Combining N-representability conditions on a budget: 6 electrons in 6 orbitals of [CH₂=CH···H···CHO]⁺ with H1 1.20 Å from C2 and 1.50 Å from C7

The reacting complex [CH₂=CH···H···CHO]⁺, with H1 1.20 Å from C2 and 1.50 Å from C7, in a straight line. It lies in the xy plane. Bond lengths in Å: C7–O 1.19. We keep 6 electrons in 6 delocalized RHF/6-31G orbitals, named by their main parts, and freeze the other 24. Filled in the mean field: 1 = σ(C2–H1–C7) − π(C7–O), 2 = πz(C7–O), 3 = σ(C2–H1–C7) + π(C7–O). Empty: 4 = πz*(C7–O), 5 = σ*(H1–C2) − σ*(H1–C7–O), 6 = σ*(H1–C2) + σ*(H1–C7–O).

H = Σ h_pq E_pq + ½ Σ (pq|rs)(E_pq E_rs − δ_qr E_ps), where E_pq = a_p†a_q + b_p†b_q, and a and b annihilate up and down electrons. Our bounds are for this finite model, defined by these rounded integrals, with h_pq = h_qp, (pq|rs) = (qp|rs) = (rs|pq) and all others zero. Repulsion integrals under 8 were replaced by their mean field. All energies are in millihartree.
h11 = −2845, h22 = −3064, h33 = −2767, h44 = −2588, h55 = −2362, h66 = −1554, h13 = 326, h15 = −47, h16 = −72, h24 = 237, h35 = −301, h36 = −66, h56 = 296
(11|11) = 451, (11|22) = 382, (11|33) = 414, (11|44) = 399, (11|55) = 424, (11|66) = 449, (22|22) = 597, (22|33) = 433, (22|44) = 534, (22|55) = 408, (22|66) = 260, (33|33) = 468, (33|44) = 388, (33|55) = 394, (33|66) = 392, (44|44) = 560, (44|55) = 440, (44|66) = 303, (55|55) = 458, (55|66) = 403, (66|66) = 600
(12|12) = 13, (13|13) = 170, (14|14) = 15, (15|15) = 101, (16|16) = 75, (23|23) = 16, (24|24) = 169, (25|25) = 12, (34|34) = 9, (35|35) = 105, (36|36) = 69, (45|45) = 19, (56|56) = 101
(11|13) = 18, (11|15) = 30, (11|16) = 35, (11|24) = 10, (11|36) = 46, (11|56) = −36, (22|13) = −155, (22|24) = −104, (22|35) = 121, (22|56) = −100, (33|13) = −46, (33|15) = −51, (33|16) = 32, (33|24) = −81, (33|35) = 59, (33|56) = −17, (44|13) = −105, (44|15) = 60, (44|16) = −14, (44|35) = 74, (44|36) = 22, (44|56) = −113, (55|13) = −26, (55|15) = 46, (55|16) = −21, (55|24) = 22, (55|35) = 12, (55|36) = 9, (55|56) = −55, (66|13) = 149, (66|16) = 46, (66|24) = 48, (66|35) = −91, (66|36) = 44, (66|56) = 57
(12|23) = −12, (12|45) = 13, (13|16) = 26, (13|24) = 75, (13|35) = −118, (13|36) = 28, (13|56) = 77, (14|25) = 11, (14|45) = 8, (15|16) = −9, (15|24) = 82, (15|35) = −14, (15|36) = 43, (15|56) = −62, (16|24) = −21, (16|35) = 18, (16|36) = 55, (23|34) = −10, (23|45) = −10, (24|35) = −78, (24|36) = 30, (24|56) = −12, (25|34) = −8, (35|56) = −58, (36|56) = −39, (45|46) = −9

What is the best lower bound on the energy E of the lowest singlet that we can find, if the conditions that we add to P, Q and G may cost 1500 in all? The variational 2-RDM (two-electron reduced density matrix) lower bound, or bootstrap, is a semidefinite program. Its unknowns are the one- and two-body moments (expectation values), and it minimizes ⟨H⟩ under conditions that the true state meets. The moments that it finds, the minimizer, need not be those of any state. They can be taken real, and averaged over spin rotations and the changes of orbitals' signs that leave H unchanged. We start with the sum rules ⟨N⟩ = 6, ⟨E_pq N⟩ = 6⟨E_pq⟩ and ⟨S²⟩ = 0, and with ⟨O†O⟩ ≥ 0 for every O that removes two electrons (the P condition), adds two (Q) or moves one (G).

For orbital 1, say, α1 = a1†a1, β1 = b1†b1, α1′ = 1 − α1, n1 = E11, m1 = 2 − n1, S1 is its spin, and s1 and d1 project on single and double occupation. A configuration lists the number of electrons in each orbital. The upper bound comes from a trial state, here the lowest singlet eigenvector, at −11413.952. Its main configurations, with their weights rounded down, are 222000 91.9%, 202200 2.5%, 211110 1.3%, 112110 1.1%, 220020 1.0%, 022020 0.37%. Numbers are computed in floating point unless they are called proved. Proved bounds are rounded outwards. Unproved energies and gains can be off by 1 in their last digit, as we round them so that they add up. Working uses the printed numbers, an expectation value given without working uses the unrounded moments, and a 0 may be a small number rounded.

P, Q and G give −11421.134, which leaves a gap of 7.182. We show a few of the moments, rounded, in units of 10⁻⁴. We mostly pick ones that differ a lot from the trial state's, or that a test below depends on.
moment | meaning | trial state | minimizer
d6 | orbital 6 doubly occupied | 40 | 59
m1m3 | holes in orbital 1 times holes in orbital 3 | 63 | 241
m2n4 | holes in πz(C7–O) times electrons in πz*(C7–O) | 1357 | 1543
n4n6 | electrons in πz*(C7–O) times electrons in orbital 6 | 25 | 158
S3·S6 | spin correlation of orbital 3 and orbital 6 | −23 | −47
E42² | a pair from πz(C7–O) to πz*(C7–O) | −3062 | −3280
E42m2 | an electron from πz(C7–O) to πz*(C7–O), times holes in πz(C7–O) | −126 | −108
Against the trial state, the minimizer changes the terms of H that move no electrons by +12.43. Among the others, it saves most on moving a pair from πz(C7–O) to πz*(C7–O) (−3.68), then two electrons from πz(C7–O) and orbital 3 to πz*(C7–O) and orbital 5 (−3.29), then a pair from orbital 3 to orbital 5 (−2.35).
With K = n4 + n5 + n6 electrons excited, ⟨K(K − 1)⟩/⟨K⟩ would be 1 for double excitations alone. It is 1.06 in the trial state and 1.46 in the minimizer, whose excitations come in larger bunches.

Erdahl's T1 condition is ⟨O†O + OO†⟩ ≥ 0 for any sum O of products of three annihilators. The three-body terms cancel. T2 is like T1, but for products of a creator followed by two annihilators. The negative eigenvalues of the whole T1 matrix, over spin orbitals, add up to −1379 in those units, with most weight on products of the orbitals 156 (9%), 145 (9%), 236 (7%) and 234 (6%). Those of T2 add up to −6691, led by 1†23 (4%), 2†15 (4%), 3†15 (4%) and 3†14 (3%).

To find the numbered tests, we scan thousands of simple inequalities at the minimizer, and pick a few that it breaks, favouring short ones with a large estimated gain.

(1) X = α3′ + β6 − α6 takes integer values, so X(X − 1) ≥ 0.
⟨½X(X − 1)⟩ = ⟨α6 − α3′α6 + α3′β6 − α6β6⟩ = 82 − 68 + 37 − 59 = −8, which is impossible. The trial state gives 9.2.

(2) This tests the amplitude for moving an electron from πz(C7–O) to πz*(C7–O) with the T1 operators u = a2b2a4 and v = a2a4b4, writing (u,v) for ⟨u†v + vu†⟩.
(u,u) = ⟨α2β2α4 + α2′β2′α4′⟩ = ⟨α4 + α2′β2′ − α2′α4 − β2′α4⟩ = 463 + 306 − 450 − 321 = −2, which is already impossible
(v,v) = ⟨α2α4β4 + α2′α4′β4′⟩ = ⟨α2′ − α2′α4 − α2′β4 + α4β4⟩ = 457 − 450 − 321 + 320 = 6
(u,v) = ⟨b4†b2α2′ − b4†b2α4⟩ = −54 − (−63) = 9
For O = u − v, (O,O) = −2 + 6 − 2(9) = −14, which is impossible. The trial state gives 6.6.

(3) X = α2′ + β2′ + α5 − α4 − β4 takes integer values, so X(X − 1) ≥ 0.
⟨½X(X − 1)⟩ = ⟨α4 + β4 + α2′β2′ − α2′α4 − β2′α4 − α2′β4 − β2′β4 + α2′α5 + β2′α5 + α4β4 − α4α5 − β4α5⟩ = 463 + 463 + 306 − 450 − 321 − 321 − 450 + 80 + 123 + 320 − 89 − 148 = −24, which is impossible. The trial state gives 9.8.

(4) W = 2 S3·S6 + S5·S6 vanishes unless orbital 6 has an unpaired electron. If only orbital 3 has one too, W ≥ −3/2, and if only 5 has, W ≥ −¾. If both have, W is ¾ in the quartet and −¾ ± ½√3 in the doublets. So, rounding down, W ≥ −(13/8) s6.
⟨(13/8) s6 + 2 S3·S6 + S5·S6⟩ = (13/8)(47) + 2(−47) + (−8) ≈ −25.6, which is impossible. The trial state gives 16.9.

Braces limit O to some orbitals. Three sets in braces give the orbitals for each of O's three factors. Doublet or quartet limits O to that spin. We can ask that a few orbitals have a positive reduced density matrix, with only the electron numbers and spins that the other orbitals can complete. Its higher moments are new unknowns, shared with any other condition on those orbitals.
A condition's cost is its number of Lagrange multipliers: one for an equation or inequality, and r(r + 1)/2 for each spin block with r rows, which makes 2034 for P, Q and G. Its least eigenvalue is that of its matrix at the current minimizer, in the moments' units, with a row for each distinct product of operators. Its gain is the rise in the bound when we add it and solve again. A density matrix has a row for each allowed state. Higher moments are chosen to make the least eigenvalue as large as possible, even where kept conditions share them.
These are the candidates, each tried on its own. Some come from the tests. The others are of types drawn at random, with any orbitals picked from many choices for a large estimated gain, at this minimizer or at the one with another candidate added.
condition | cost | least eigenvalue | gain
(a) (1) for every choice of orbitals | 30 | – | 0.059
(b) density matrix of {2,4,5} | 105 | −2.4 | 0.281
(c) density matrix of {1,2,4} | 105 | −1.5 | 0.219
(d) quartet T2 on {1,3,5,6} | 300 | −33 | 1.928
(e) density matrices of {1,3,4}, {2,3,4}, {2,3,5} and {2,5,6} | 420 | −3.0 | 0.391
(f) quartet T2 on {1,3,5}†{1,3,4,5}{2,3,4,5} | 465 | −34 | 0.840
(g) T2 on {1,3,6}†{1,3}{1,5,6} | 681 | −30 | 1.366
(h) density matrix of {1,3,5,6} | 860 | −1.6 | 3.511

Do the gains add? We try some pairs.
conditions | cost | sum of their gains | gain together
(a) and (g) | 711 | 1.425 | 1.366
(b) and (c) | 210 | 0.500 | 0.400
(b) and (f) | 570 | 1.121 | 1.084
(b) and (h) | 965 | 3.792 | 3.835
(c) and (e) | 525 | 0.610 | 0.481
(c) and (h) | 965 | 3.730 | 3.640
(d) and (e) | 720 | 2.319 | 2.163
(d) and (f) | 765 | 2.768 | 2.410
(d) and (g) | 981 | 3.294 | 2.024
(d) and (h) | 1160 | 5.439 | 3.511
(e) and (f) | 885 | 1.231 | 0.919
(f) and (g) | 1146 | 2.206 | 1.931
Of these pairs, (d) and (h) overlap most, by 1.928. (b) and (h) help each other most, by 0.043.

These are all the combinations that fit the budget and leave no room for another candidate.
conditions | cost | sum of their gains | gain together
(a), (b), (c), (d), (e) and (f) | 1425 | 3.718 | 2.696
(a), (b), (c), (d) and (g) | 1221 | 3.853 | 2.476
(a), (b), (c), (d) and (h) | 1400 | 5.998 | 3.865
(a), (b), (c), (e) and (g) | 1341 | 2.316 | 1.851
(a), (b), (c), (f) and (g) | 1386 | 2.765 | 2.224
(a), (b), (e) and (h) | 1415 | 4.242 | 3.843
(a), (b), (f) and (h) | 1460 | 4.691 | 3.952
(a), (c), (e) and (h) | 1415 | 4.180 | 3.708
(a), (c), (f) and (h) | 1460 | 4.629 | 3.786
(a), (d), (e) and (g) | 1431 | 3.744 | 2.258
(a), (d), (f) and (g) | 1476 | 4.193 | 2.478
(b), (c), (e) and (h) | 1490 | 4.402 | 3.869
We keep (a), (b), (f) and (h). Adding up the separate gains would have chosen (a), (b), (c), (d) and (h), and lost 0.087.

The gap is now 3.230. What is still wrong with the minimizer?
moment | meaning | trial state | minimizer
n4 | electrons in πz*(C7–O) | 822 | 896
n5 | electrons in orbital 5 | 657 | 728
m2n4 | holes in πz(C7–O) times electrons in πz*(C7–O) | 1357 | 1493
m3n5 | holes in orbital 3 times electrons in orbital 5 | 675 | 761
E42² | a pair from πz(C7–O) to πz*(C7–O) | −3062 | −3253
Against the trial state, the minimizer changes the terms of H that move no electrons by +7.86. Among the others, it saves most on moving a pair from πz(C7–O) to πz*(C7–O) (−3.23), then two electrons from orbital 1 and πz(C7–O) to πz*(C7–O) and orbital 5 (−1.99), then two electrons from πz(C7–O) and orbital 3 to πz*(C7–O) and orbital 5 (−1.71).

The negative eigenvalues of T1 add up to −229, led by 245 (11%), 244 (8%), 234 (8%) and 136 (6%). Those of T2 add up to −1084, led by 4†24 (6%), 2†24 (5%), 3†24 (4%) and 1†24 (4%).

(5) This tests the amplitude for moving two electrons from πz(C7–O) and πz*(C7–O) to orbitals 1 and 5 with the T1 operators u = a1a3a5, v = a1a3a6 and w = a2a3a4.
(u,u) = ⟨α1α3α5 + α1′α3′α5′⟩ = ⟨α5 + α1′α3′ − α1′α5 − α3′α5⟩ = 364 + 6 − 131 − 233 = 6
(v,v) = ⟨α1α3α6 + α1′α3′α6′⟩ = ⟨α6 + α1′α3′ − α1′α6 − α3′α6⟩ = 68 + 6 − 33 − 41 = 0
(w,w) = ⟨α2α3α4 + α2′α3′α4′⟩ = ⟨α4 + α2′α3′ − α2′α4 − α3′α4⟩ = 448 + 43 − 441 − 47 = 3
(u,v) = ⟨a6†a5 − a6†a5α1′ − a6†a5α3′⟩ = −19 − (−14) − (−5) = 0
(u,w) = ⟨a1†a5†a4a2⟩ = −6
(v,w) = ⟨a1†a6†a4a2⟩ = −5
For O = u + v + w, (O,O) = 6 + 0 + 3 + 2(0) + 2(−6) + 2(−5) = −13, which is impossible. The trial state gives 1.6.

T2′ extends T2 by letting each of its two squares add its own single annihilators, on any of the same orbitals, to O.
Leaving out each addition in turn would lose 0.000, 0.244, 0.117 and 2.867. So (1) for every choice of orbitals could now be dropped. For comparison, P, Q and G would leave 3.105 with all of T1 at a cost of 2695, or 0.557 with all of T2′ at a cost of 30201.

For the conditions that we kept, the Lagrange multipliers write H as a constant plus terms with nonnegative expectation values (a sum-of-squares certificate, too long to print). Rounding them and the trial state, checking in exact arithmetic and rounding the result outwards proves −11417.182 ≤ E ≤ −11413.951.
Evaluating the certificate in the trial state shows where the remaining gap is, rounded so as to add up: 0.135 in P, 0.197 in Q, 2.515 in G, 0.059 in the density matrix of {2,4,5}, 0.230 in quartet T2 on {1,3,5}†{1,3,4,5}{2,3,4,5} and 0.094 in the density matrix of {1,3,5,6}. The other condition has under 0.001.